Casimir bounds for spins 5/2 on a polyhedron of 12 triangles and 8 quadrilaterals

All 16 sites have spin s = 5/2. H = Σ J Sᵢ·Sⱼ over 34 bonds:
J = 2 on 1–2, 1–4, 2–3, 3–4, 5–6, 5–8, 6–7, 7–8, 9–10, 9–12, 10–11, 11–12, 13–14, 13–15, 14–16, 15–16
J = 1 on 1–8, 3–6, 10–16, 12–13
J = −1 on 2–4, 2–7, 4–5, 5–12, 6–10, 6–11, 6–12, 7–10, 8–9, 8–10, 8–12, 9–15, 11–14, 14–15
Bound E₀, the lowest of its 2.8×10¹² energies, by splitting H into solvable pieces.

Bounds are rounded outwards (lower ones down, upper ones up). Gaps, the slack and its shares come from the printed numbers.

If H is a sum of pieces, E₀ is at least the sum of their lowest eigenvalues. S(A) sums the spins on the sites A, so S(A)² = Σ s(s+1) + 2Σ Sᵢ·Sⱼ. Two such spins of sizes a and b, coupled to c (written a ⊗ b → c), have S(A)·S(B) = [c(c+1) − a(a+1) − b(b+1)]/2. Images are under the 8 symmetries generated by (1 3)(6 8)(9 11)(14 15), (2 4)(5 7)(10 12)(13 16) and (1 13)(2 14)(3 16)(4 15)(5 9)(6 10)(7 11)(8 12).

Minimizing each bond, E₀ ≥ −16×2×(5/2)×(5/2 + 1) − 4×(5/2)×(5/2 + 1) − 14×(5/2)×(5/2) = −402.5. That would need S₁·S(2,4,8) = −3×8.75 = −26.25, below its minimum −21.25.

A star is a site with some of its neighbours. A linear program shares the couplings among stars:
  S₁·S(2,4,8) ≥ −(5/2)×(15/2 + 1) = −21.25; likewise S₃·S(2,4,6), S₁₃·S(12,14,15) and S₁₆·S(10,14,15)
  S₁·S(2,4) ≥ −(5/2)×(5 + 1) = −15; likewise S₃·S(2,4), S₁₃·S(14,15) and S₁₆·S(14,15)
  2 S₅·S(6,8) ≥ −2×(5/2)×(5 + 1) = −30; likewise S₇·S(6,8), S₉·S(10,12) and S₁₁·S(10,12)
  −S₂·S₄ ≥ −(5/2)×(5/2) = −6.25; likewise S₁₄·S₁₅
  −S₂·S₇ ≥ −(5/2)×(5/2) = −6.25; likewise S₄·S₅, S₉·S₁₅ and S₁₁·S₁₄
  −S₅·S₁₂ ≥ −(5/2)×(5/2) = −6.25; likewise S₆·S₁₁, S₇·S₁₀ and S₈·S₉
  −S₆·S₁₀ ≥ −(5/2)×(5/2) = −6.25; likewise S₆·S₁₂, S₈·S₁₀ and S₈·S₁₂
Pairs in several pieces get their full J: 2×1 = 2 on 1–2 (and pairs equivalent by symmetry). So E₀ ≥ −4×21.25 − 4×15 − 4×30 − 2×6.25 − 4×6.25 − 4×6.25 − 4×6.25 = −352.5. Triangles such as S(1,2,4)² gain nothing. Bicliques such as S(6,8)·S(5,7,10,12) gain nothing.

S(A)², S(B)² and S(A)·S(B) commute, so mixed pieces are solvable too, bonded or not:
  (7/20) S(1,8)·S(2,4,5,7) + (1/2) S(1,8)² + (1/20) S(2,4,5,7)² is least at 3 ⊗ 10 → 7: (7/20)×(−33) + (1/2)×12 + (1/20)×110 = −1/20 [4 images]
  −(21/100) S(2,12)·S(5,6,7,8) + (49/200) S(5,6,7,8)² is least at 5 ⊗ 2 → 7: −(21/100)×10 + (49/200)×6 = −63/100 [4 images]
  −(7/20) S(5,7)·S(1,2,3,4) − (37/50) S(5,7)² + (33/40) S(1,2,3,4)² is least at 5 ⊗ 1 → 6: −(7/20)×5 − (37/50)×30 + (33/40)×2 = −223/10 [2 images]
  −(17/100) S₆·S(9,10,11,12) + (3/40) S(9,10,11,12)² is least at 5/2 ⊗ 2 → 9/2: −(17/100)×5 + (3/40)×6 = −2/5 [4 images]
  −(8/25) S₂·S(4,6,7) + (9/100) S(4,6,7)² is least at 5/2 ⊗ 7/2 → 6: −(8/25)×(35/4) + (9/100)×(63/4) = −553/400 [8 images]
  −(31/100) S₆·S(8,10,11) + (19/200) S(8,10,11)² is least at 5/2 ⊗ 7/2 → 6: −(31/100)×(35/4) + (19/200)×(63/4) = −973/800 [8 images]
  −(33/20) S₁·S₃ ≥ −(33/20)×(5/2)×(5/2) = −165/16; likewise S₁₃·S₁₆
  −(157/100) S₂·S₄ ≥ −(157/100)×(5/2)×(5/2) = −157/16; likewise S₁₄·S₁₅
  −(1/25) S₆·S₈ ≥ −(1/25)×(5/2)×(5/2) = −1/4; likewise S₁₀·S₁₂
Pairs in several pieces get their full J: 33/20 + 7/20 = 2 on 1–2; 33/20 − 33/20 = 0 on 1–3; 7/20 − 7/20 = 0 on 1–5; 33/20 + 2×1/10 − 4×8/25 − 157/100 = −1 on 2–4; 2×9/50 + 2×1/10 − 21/100 − 7/20 = 0 on 2–5; 7/20 + 9/50 − 21/100 − 8/25 = 0 on 2–6; 2×1/10 − 21/100 − 2×8/25 − 7/20 = −1 on 2–7; 2×49/100 + 7/20 + 19/100 + 9/50 + 2×3/20 = 2 on 5–6; 2×49/100 + 2×3/20 + 2×1/10 − 37/25 = 0 on 5–7; 2×19/100 − 17/100 − 21/100 = 0 on 5–10; −17/100 − 21/100 − 2×31/100 = −1 on 5–12; 2×49/100 + 2×3/20 − 1/25 − 4×31/100 = 0 on 6–8; 2×19/100 − 2×17/100 − 2×21/100 − 2×31/100 = −1 on 6–10 (and pairs equivalent by symmetry). Subtract the squares' s(s+1) terms, 18×(35/4) = 315/2. So E₀ ≥ −4×1/20 − 4×63/100 − 2×223/10 − 4×2/5 − 8×553/400 − 8×973/800 − 2×165/16 − 2×157/16 − 2×1/4 − 315/2 = −6699/25.

Any state's mean energy bounds E₀ from above. A collinear state with 2, 4, 5, 7, 9, 11, 14, 15 down frustrates 1–8, 3–6, 5–12, 6–11, 7–10, 8–9, 10–16, 12–13 and gives −16×12.5 − 10×6.25 + 8×6.25 = −212.5. In a coupled state Sᵢ acts as gᵢS(A) (projection theorem), with g = 1 at first. Joining A to B adds the energy K times the product S(A)·S(B), where K = Σ J gᵢgⱼ over the bonds between them:
  Align S(1,3) to 5: g = 1/2.
  Align S(2,4) to 5: g = 1/2, inner bonds −1×6.25 = −6.25.
  Align S(5,7) to 5: g = 1/2.
  Align S(6,8) to 5: g = 1/2.
  Align S(9,11) to 5: g = 1/2.
  Align S(10,12) to 5: g = 1/2.
  Align S(13,16) to 5: g = 1/2.
  Align S(14,15) to 5: g = 1/2, inner bonds −1×6.25 = −6.25.
  S(9,11) with S(10,12), 5 ⊗ 5 → 0: product (0 − 30 − 30)/2 = −30, K = 4×2×(1/2)×(1/2) = 2, energy −60.
  S(5,7) with S(6,8), 5 ⊗ 5 → 0: product (0 − 30 − 30)/2 = −30, K = 4×2×(1/2)×(1/2) = 2, energy −60.
  S(1,3) with S(2,4), 5 ⊗ 5 → 0: product (0 − 30 − 30)/2 = −30, K = 4×2×(1/2)×(1/2) = 2, energy −60.
  S(13,16) with S(14,15), 5 ⊗ 5 → 0: product (0 − 30 − 30)/2 = −30, K = 4×2×(1/2)×(1/2) = 2, energy −60.
So E₀ ≤ −2×6.25 − 4×60 = −252.5, with S = 0.

method | certified E₀ | relative gap to −257.99
34 bonds | ≥ −402.50 | 56%
+ 332 stars | ≥ −352.50 | 37%
+ 12 triangles | ≥ −352.50 | 37%
+ 35 bicliques | ≥ −352.50 | 37%
36 pieces as above | ≥ −267.96 | 3.9%
best mixed pieces found on pairs, ≤ 6 connected sites, stars or bicliques (0.5 s) | ≥ −267.46 | 3.7%
SDP, ⟨O†O⟩ ≥ 0 for O linear in the spins (26 moments, <0.1 s) | ≥ −318.99 | 24%
SDP, O quadratic (1112 moments, 2 s) | ≥ −259.87 | 0.73%
collinear | ≤ −212.50 | 18%
coupled | ≤ −252.50 | 2.1%
matrix-product state (80 multiplets kept, S = 2, 7 s) | ≤ −257.99 | 0

Uncertified ⟨Sᵢ·Sⱼ⟩, averaged over images, in the matrix-product state (coupled state in brackets): −7.24 (−7.50) on 1–2, −2.20 (0.00) on 1–8, 6.24 (6.25) on 2–4, 0.91 (0.00) on 2–7, −6.83 (−7.50) on 5–6, 1.28 (0.00) on 5–12, 0.70 (0.00) on 6–10. The last split's slack, −257.99 + 267.96 = 9.97, divides among its pieces by how far their means in that state (from unrounded correlations) exceed their minima:
piece | mean | minimum | share with images
0.35 S(1,8)·S(2,4,5,7) + 0.5 S(1,8)² + 0.05 S(2,4,5,7)² | 0.82 | −0.05 | 35%
−0.31 S₆·S(8,10,11) + 0.095 S(8,10,11)² | −0.99 | −973/800 | 18%
−0.32 S₂·S(4,6,7) + 0.09 S(4,6,7)² | −1.157 | −1.3825 | 18%
−0.21 S(2,12)·S(5,6,7,8) + 0.245 S(5,6,7,8)² | −0.33 | −0.63 | 12%
−0.35 S(5,7)·S(1,2,3,4) − 0.74 S(5,7)² + 0.825 S(1,2,3,4)² | −21.82 | −22.3 | 10%
−0.17 S₆·S(9,10,11,12) + 0.075 S(9,10,11,12)² | −0.27 | −0.4 | 5%
−1.65 S₁·S₃ | −10.276 | −10.3125 | 1%
−1.57 S₂·S₄ | −9.795 | −9.8125 | <0.5%
−0.04 S₆·S₈ | −0.249 | −0.25 | <0.5%
Rounding makes the shares total 99%.